The best order of 4 unequal parallel dipoles in a linear harmonic trap

4 classical particles move on the x axis: 1 of kind A (moment q = 1, trap energy 0.5x² − 0.1x), 1 of kind B (moment q = 3, trap energy 1.5x² − 0.3x), 1 of kind C (moment q = 3, trap energy 1.5x² − 0.6x) and 1 of kind D (moment q = 4, trap energy 2x² − 0.8x). A pair at distance r adds qq′/r³. Find the order in the ground state, and enclose its energy E₀.

Bounds, including the cost of other orders, are rounded outwards (lower ones down, upper ones up), and the closest rival's energy down and its slack up. Percentages come from the printed bounds.

In a fixed order each pair energy is convex in x′ − x, so it lies above its tangent at trial positions, a constant force 3qq′/r⁴. The particles then decouple. With G the net force on one from the others and the linear term, minimizing kx²/2 − Gx, where k = q, gives E ≥ E_trial − Σ (kx − G)²/(2k) for that whole order. Take ABDC at −2.53, −1.15, 0.42, 2.04. For each later particle, a row gives the distance, the pair energy and the force on that particle.
A₁ | 1.38, 1.14152, 2.482 | 2.95, 0.15581, 0.158 | 4.57, 0.03143, 0.021
B₂ | 1.57, 3.10086, 5.925 | 3.19, 0.27725, 0.261
D₃ | 1.62, 2.82251, 5.227
particle | G | kx | slack
A₁ | −2.561 | −2.53 | 0.00048
B₂ | −3.404 | −3.45 | 0.00035
D₃ | 1.656 | 1.68 | 7.2×10⁻⁵
C₄ | 6.109 | 6.12 | 2.0×10⁻⁵
The rows' pair energies sum to 1.32876 + 3.37811 + 2.82251, and the trap adds 10.81740. The minimum for ABDC is therefore in [18.3458, 18.3468].

trial for ABDC | lower | upper | gap/E₀
equal spacing 1.5 from −2.55, matched to the equilibrium | 16.5 | 18.6 | 11%
equilibrium rounded to 0.1 | 17.76 | 18.40 | 3.5%
equilibrium rounded to 0.01 | 18.34588 | 18.34679 | 0.0050%
equilibrium rounded to 0.001 | 18.346665 | 18.346705 | 0.00022%

The closest rival, BDCA, taken at −1.71, −0.08, 1.47, 2.84, has the unbalanced forces 0.045, −0.182, 0.136, 0.001, so it can't go below its energy less its slack, 18.716 − 0.008 = 18.708. Certifying all 24 orders at their equilibria, in interval arithmetic, took 0.02 s. The table has the lowest 14 and the highest two.
rank | order | spacings | E, at least
1 | ABDC | 1.38, 1.57, 1.62 | 18.346700
2 | BDCA | 1.63, 1.56, 1.37 | 18.715
3 | BCDA | 1.51, 1.54, 1.48 | 18.970
4 | ABCD | 1.38, 1.46, 1.57 | 19.027
5 | ADBC | 1.49, 1.53, 1.51 | 19.156
6 | ACDB | 1.39, 1.55, 1.60 | 19.298
7 | CBDA | 1.49, 1.54, 1.48 | 19.42
8 | ACBD | 1.38, 1.44, 1.57 | 19.46
9 | ADCB | 1.49, 1.53, 1.49 | 19.60
10 | CDBA | 1.61, 1.54, 1.37 | 19.66
11 | BADC | 1.17, 1.22, 1.60 | 19.87
12 | DBCA | 1.55, 1.45, 1.36 | 19.95
13 | BDAC | 1.61, 1.21, 1.17 | 20.08
14 | DCBA | 1.55, 1.43, 1.36 | 20.39
23 | DACB | 1.20, 1.10, 1.47 | 22.03
24 | DCAB | 1.53, 1.11, 1.14 | 22.12
The first equilibrium's energy is at most 18.346701. So 18.346700 ≤ E₀ ≤ 18.346701, and the ground state is ABDC. Any other order costs at least 0.36 more, about 2.0% of E₀.